Lowest level of a polyomino of 14 squares with free and attractive walls

· A · · ·
· B C · ·
D E F G H
I J K L M
N · · · ·

In the union of these 14 unit squares, a particle has the energy ∫|∇ψ|² + ∮αψ², so that ∂ψ/∂n + αψ = 0 on the boundary. Here α = −1 along the left of AB; and α = 0 (free, or Neumann) on every other wall. Bound the lowest eigenvalue λ, in the continuum. How does λ respond to a change of one wall?

Bounds are rounded outwards (lower ones down, upper ones up). Gaps come from the printed bounds.

A constant ψ gives λ ≤ (−1×2)/14 = −1/7. Along a straight run of squares, the energy per unit probability is at least the lowest level of an interval with the same length and end coefficients.

direction | runs | length | α at the ends | level ≥
along x | A | 1 | −1, 0 | −1.440
along x | BC | 2 | −1, 0 | −1.067
along x | DEFGH, IJKLM | 5 | 0, 0 | 0
along x | N | 1 | 0, 0 | 0
along y | ABEJ | 4 | 0, 0 | 0
along y | CFK, DIN | 3 | 0, 0 | 0
along y | GL, HM | 2 | 0, 0 | 0

No square's two runs are cheaper than A's, so slicing gives λ ≥ −1.44.

From above, try a piecewise bilinear ψ with these corner values:

 · 20 11  ·  ·  ·
 · 16  7  3  ·  ·
 2  5  4  2  1  0
 2  1  1  1  1  0
 1  1  1  1  0  0
 1  1  ·  ·  ·  ·

Summed over A to N, ∫|∇ψ|² = (582 + 508 + 82 + 46 + 76 + 34 + 4 + 6 + 4 + 0 + 0 + 4 + 4 + 0)/6 = 225 and ∫ψ² = (6852 + 2542 + 616 + 244 + 310 + 160 + 58 + 12 + 58 + 36 + 36 + 22 + 4 + 36)/36 = 1831/6. The integral of ψ² is 1337/3 where α = −1. So λ ≤ −1324/1831 ≤ −0.7231.

Hersch's method gives each shared edge its own number p, and adds p∫ψ² over that edge to the energy on one side and −p∫ψ² on the other, which changes nothing in total. Each square then separates into intervals with these Robin coefficients at their ends (α at walls), and λ is at least the lowest square's level. The table gives each interval's two coefficients and its ground state, with rounded constants and coordinates measured within the square, and adds up the exact levels, each rounded down.

square | x ends: ground state | y ends: ground state | level ≥
A | (−1, 0): cosh(1.20(1−x)) | (0.59, 0): cos(0.700(1−y)) | −1.440 + 0.490 = −0.950
B | (−1, 1.06): sinh(0.991(1−x) + 1.7) | (1.54, −0.59): sin(0.177y + 0.11) | −0.982 + 0.031 = −0.951
C | (−1.06, 0): cosh(1.25(1−x)) | (0.8, 0): cos(0.791(1−y)) | −1.562 + 0.625 = −0.937
D | (0, −1.07): cosh(1.26x) | (0.83, 0): cos(0.802(1−y)) | −1.583 + 0.643 = −0.940
E | (1.07, 0.72): cos(1.24x − 0.71) | (0.91, −1.54): cosh(1.58y + 0.66) | 1.534 − 2.483 = −0.949
F | (−0.72, 1.13): sinh(0.597(1−x) + 0.59) | (0.92, −0.8): sinh(0.770y + 1.2) | −0.357 − 0.594 = −0.951
G | (−1.13, 0.79): cosh(1.17(1−x) + 0.82) | (0.51, 0): cos(0.659(1−y)) | −1.376 + 0.433 = −0.943
H | (−0.79, 0): cosh(1.02(1−x)) | (0.11, 0): cos(0.326(1−y)) | −1.049 + 0.106 = −0.943
I | (0, −0.2): cosh(0.463x) | (0.73, −0.83): cosh(0.854y + 1.3) | −0.215 − 0.730 = −0.945
J | (0.2, 0.13): cos(0.566x − 0.34) | (0, −0.91): cosh(1.12y) | 0.320 − 1.265 = −0.945
K | (−0.13, 0.6): cos(0.581x + 0.22) | (0, −0.92): cosh(1.13y) | 0.337 − 1.284 = −0.947
L | (−0.6, 0.66): sinh(0.574(1−x) + 1.3) | (0, −0.51): cosh(0.781y) | −0.330 − 0.610 = −0.940
M | (−0.66, 0): cosh(0.913(1−x)) | (0, −0.11): cosh(0.338y) | −0.835 − 0.115 = −0.950
N | (0, 0): 1 | (0, −0.73): cosh(0.973y) | −0.948

Hence λ ≥ −0.951, set by B and F. Subdividing tightens this. Each row below uses the optimal p on its grid for the lower bound, and Rayleigh–Ritz with piecewise biquadratic functions for the upper one. Graded parts grow as 1:3:5:… from both ends.

parts per side | numbers p | functions | lower | upper | gap/(−upper) | time
1 | 18 | 77 | −0.949 | −0.900 | 5.4% | 9 ms
2 equal | 92 | 265 | −0.930 | −0.908 | 2.4% | 20 ms
4 graded | 408 | 977 | −0.9182 | −0.9123 | 0.65% | 50 ms
8 graded | 1712 | 3745 | −0.9146 | −0.9130 | 0.18% | 0.2 s
16 graded | 7008 | 14657 | −0.91351 | −0.91311 | 0.044% | 0.9 s

With a single wall changed, the same two methods give these enclosures of λ, for six of the twelve walls.

wall | α | lower | upper
top of D | 0 → ∞ | −0.8625 | −0.8537
top of A | 0 → ∞ | −0.1257 | −0.1252
bottom of N | 0 → ∞ | −0.9134 | −0.9126
left of DIN | 0 → ∞ | −0.9050 | −0.9041
right of A | 0 → ∞ | −0.137 | −0.125
right of C | 0 → ∞ | −0.8797 | −0.8786